Slowest relaxation of a stirred mixture of 2 species

N particles react by
2A ⇌ A + B, k = 3 forward, 9 back
2A ⇌ 2B, k = 1 forward, 9 back
A + B ⇌ 2B, k = 3 forward, 9 back
at rates k·nn′/N, or k·n(n − 1)/N for like reactants. Bound the master equation's least nonzero decay rate Δ, over all compositions, as N → ∞.

All bounds are rounded outwards (lower ones down, upper ones up). The percentage width comes from the printed bounds.

Write dp/dt = −Hp/N. Detailed balance holds at A:B = 3:1, so H is similar to a sum of positive terms hᵢⱼ, one for each pair of particles. Two particles: H = [[8,−9,−18], [−6,12,−18], [−2,−3,36]] on AA,AB,BB. So a pair term has norm at most 38.584.

Upper bounds. The fractions obey a′ = −5a² + 6ab + 27b², b′ = 5a² − 6ab − 27b². Near an equilibrium, linear observables are eigenfunctions up to an error of order 1/√N, so each nonzero eigenvalue x of the linearized dynamics is at least Δ. Its matrix is minus the Jacobian. For example, by composition A:B,
3:1 has [[6,−18], [−6,18]], x(x − 24) = 0, so Δ ≤ 24.

Lower bounds. H² sums products of pair terms that coincide (≥ 0), share one particle (T) or are disjoint (R ≥ 0). If T + tR ≥ κH for n particles and some fixed t, averaging over the n-subsets of N particles gives T + tR(n − 3)/(N − 3) ≥ κH(N − 2)/(n − 2). For large N the left side is at most H², so Δ ≥ κ/(n − 2). For n = 3, κ is the least generalized eigenvalue away from the zero mode. On the class of connected states on which H acts:
AAA,AAB,ABB,BBB: H = [[24,−18,−18,0], [−18,32,−36,−54], [−6,−12,60,−54], [0,−2,−6,108]], T = [[546,−540,−234,1944], [−540,1230,−1656,−3726], [−78,−552,2574,−6156], [72,−138,−684,7938]], 5κ³ − 686κ² + 27408κ − 314496 = 0, κ = 20.12
So Δ ≥ 20.1.
For n = 4, t = 1, κ is the least generalized eigenvalue away from the zero mode. On the class of connected states on which H acts:
AAAA,AAAB,AABB,ABBB,BBBB: H = [[48,−27,−18,0,0], [−36,60,−54,−54,0], [−12,−27,92,−81,−108], [0,−6,−18,144,−108], [0,0,−2,−9,216]], T + R = [[2568,−2052,−432,2916,1944], [−2736,5136,−5328,−4752,11664], [−288,−2664,9264,−14040,−20736], [432,−528,−3120,18576,−32400], [24,108,−384,−2700,39528]], κ = 42.51
So Δ ≥ 21.2.

Lower bounds on Δ as n grows. Knabe's version uses only the n-particle gap ε and the pair term's norm, and the other columns are κ/(n − 2):
n | largest matrix | gap ε of H ≥ | Knabe (ε − 38.584)/(n − 2) | t = 0 | t = 1 | t = 100 | seconds
3 | 4 | 41.21 | 2.626 | 20.12 | 20.12 | 20.12 | 0.01
4 | 5 | 66.1 | 13.758 | 20.17 | 21.2 | 23.915 | 0.01
5 | 6 | 90.67 | 17.362 | 20.19 | 21.9 | 23.958 | 0.01
7 | 8 | 139.1 | 20.1032 | 20.2 | 22.6 | 23.979 | 0.01
10 | 11 | 211.4 | 21.602 | 20.2 | 23.08 | 23.988 | 0.01
15 | 16 | 331.6 | 22.5 | 20.2 | 23.41 | 23.9932 | 0.02
25 | 26 | 571.8 | 23.1 | 20.2 | 23.66 | 23.9963 | 0.02

So 23.9963 ≤ Δ ≤ 24, a width of 0.015% of the upper bound. A worst state (uncertified) at n = 25, t = 100 has mean composition 73:27%, against 75:25% for the best equilibrium above.